Ground-state bootstrap of coupled anharmonic modes

On the whole of ℝ², with ħ = 1, H = ½(p_x² + p_y²) + V and
  V = 0.5x² + 0.25x⁴ − y² + 0.1y⁴ + 0.5x − 0.25xy.
Bound the ground energy E₀ on both sides.

Bounds, including derived ones, are rounded outwards (lower ones down, upper ones up). Widths, growth factors and percentages come from the printed numbers, and keep two significant digits.

The partial derivatives of V are
  V_x = x³ + x − 0.25y + 0.5
  V_y = 0.4y³ − 0.25x − 2y
Stationarity, ⟨[H, O]⟩ = 0, gives
  O = xp_x: ⟨p_x²⟩ = ⟨x⁴⟩ + ⟨x²⟩ − 0.25⟨xy⟩ + 0.5⟨x⟩
  O = yp_y: ⟨p_y²⟩ = 0.4⟨y⁴⟩ − 0.25⟨xy⟩ − 2⟨y²⟩
  O = p_x: ⟨x³⟩ + ⟨x⟩ − 0.25⟨y⟩ + 0.5 = 0
  O = p_y: 0.4⟨y³⟩ − 0.25⟨x⟩ − 2⟨y⟩ = 0
So E₀ = ⟨ε⟩, with ε = 0.75x⁴ + 0.3y⁴ + x² − 0.5xy − 2y² + 0.75x.

Every state has ⟨O†O⟩ ≥ 0, and the ground state also has ⟨O†[H, O]⟩ ≥ 0, as O cannot lower its energy. For O = ∂_x + W, with a polynomial W, these are ⟨P⟩ ≥ 0 and ⟨N⟩ ≥ 0, where
  P = xV_x + W² − W_x, N = ½V_xx − 2WV_x + 0.5|∇W|², and likewise in the other variables.

From below:
  O = ∂_x + 0.4 + 1.2x − 0.2y − 0.2x²: P₁ = 1.04x⁴ − 0.48x³ + 0.08x²y + 2.28x² − 0.73xy + 0.04y² + 1.86x − 0.16y − 1.04
  O = ∂_y + 0.3 − 0.2x + 0.1y − 0.2x² − 0.1y²: P₂ = 0.04x⁴ + 0.04x²y² + 0.41y⁴ + 0.08x³ − 0.04x²y + 0.04xy² − 0.02y³ − 0.08x² − 0.29xy − 2.05y² − 0.12x + 0.26y − 0.01
  ε − 0.5P₁ − 0.5P₂ = 0.21x⁴ − 0.02x²y² + 0.095y⁴ + 0.2x³ − 0.02x²y − 0.02xy² + 0.01y³ − 0.1x² + 0.01xy − 0.995y² − 0.12x − 0.05y + 0.525
This equals −2.27 + vᵀGv, where the positive pivots of G's Gaussian elimination show that it is a sum of squares:
  v = (y², x², y, x, 1), G = [0.095, −0.01, 0.005, −0.01, −0.5; −0.01, 0.21, −0.01, 0.1, −0.1; 0.005, −0.01, 0.005, 0.005, −0.025; −0.01, 0.1, 0.005, 0.1, −0.06; −0.5, −0.1, −0.025, −0.06, 2.795], pivots ≈ 0.095, 0.21, 0.0043, 0.029, 0.019
Hence E₀ ≥ −2.27.

From above:
  O = ∂_x + 1.6x: N₃ = −3.2x⁴ − 1.7x² + 0.8xy − 1.6x + 1.78
  O = ∂_y + 0.5y: N₄ = −0.4y⁴ + 0.25xy + 2.6y² − 0.875
  −ε − 0.4N₃ − 0.8N₄ + 0.1V_x = 0.53x⁴ + 0.02y⁴ + 0.1x³ − 0.32x² − 0.02xy − 0.08y² − 0.01x − 0.025y + 0.038
This equals −0.2 + vᵀGv:
  v = (y², x², y, x, 1), G = [0.02, 0, 0, 0, −0.046; 0, 0.53, 0, 0.05, −0.18; 0, 0, 0.012, −0.01, −0.0125; 0, 0.05, −0.01, 0.04, −0.005; −0.046, −0.18, −0.0125, −0.005, 0.238], pivots ≈ 0.020, 0.53, 0.012, 0.027, 0.058
Hence E₀ ≤ 0.2.

Give weight 1 to x and y and weight 2 to each momentum. Both conditions, for all O up to a total weight, and stationarity, for products of two such O, form a semidefinite program in the moments. Its least and greatest ⟨H⟩ bound E₀, and its duals are checked exactly. The width between the bounds is relative to the zero-point energy, E₀ − min V ≈ 1.75.

constraints | free moments | lower | upper | width | seconds
⟨V⟩ with position moments only | 14 | −2.9402 | none | — | 0.01
weight 2, without ⟨O†[H, O]⟩ ≥ 0 | 11 | −2.08 | none | — | 0.02
weight 2 (8 operators) | 17 | −2.08 | −0.05 | 1.2 | 0.03
weight 3 (16 operators) | 35 | −1.259 | −0.20 | 0.61 | 0.1
weight 4 (30 operators) | 52 | −1.1906 | −0.73 | 0.26 | 0.6
weight 5 (50 operators) | 85 | −1.188711 | −0.93 | 0.15 | 3
weight 6 (80 operators) | 115 | −1.1886622 | −1.1817 | 0.0040 | 15
weight 7 (120 operators) | 167 | −1.18866144 | −1.1886576 | 2.2×10⁻⁶ | 81

Trial states give E₀ ≤ −1.1868 (Hartree product) and E₀ ≤ −1.18866118 (44 oscillator states a variable). The bootstrap's upper bound passes the first at weight 7.

With constraints left out at weight 5, each bound's distance from the opposite end of the best interval, [−1.18866144, −1.18866118], grows by the factor in brackets:

restriction | lower | upper
momenta appear in no product | −1.29 (×2000) | −0.17 (×3.9)
no O above weight 2 mixes variables | −1.18879 (×2.6) | −0.93 (×1.0)
⟨O†O⟩ only without momenta | −1.1898 (×23) | −0.92 (×1.0)
⟨O†O⟩ only to weight 4 | −1.18896 (×6.0) | −0.93 (×1.0)
no O of weight 5 acts on x | −1.188741 (×1.6) | −0.93 (×1.0)

The same constraints bound other means. The further columns are uncertified.

mean of | certified at weight 5 | a loose optimum at weight 2, without ⟨O†[H, O]⟩ ≥ 0 | Hartree product state
x | [−0.48, 0.01] | −0.20 | −0.48
y | [−2.1, 2.1] | −0.012 | −2.07
x² | [0.35, 0.55] | 0.54 | 0.55
y² | [4.38, 4.59] | 5.12 | 4.59
xy | [0.02, 1.01] | 0.74 | 0.99
x⁴ | [0.35, 0.74] | 0.37 | 0.73
p_x² | [0.709, 0.796] | 0.63 | 0.80

The variance of x is at least 0.119, so the dipole sum rule makes its polarizability at least 4 × 0.119² ≥ 0.056. A Gaussian with variances 0.31 and 0.27, centred at (−0.47, −2.1), gives E₀ ≤ −1.1620, above the best upper bound by 1.5% of the zero-point energy. The harmonic approximation min V + ½Σω, with min V ≈ −2.9402 and ω ≈ 1.575, 2.066, gives −1.1197, which is provably too high.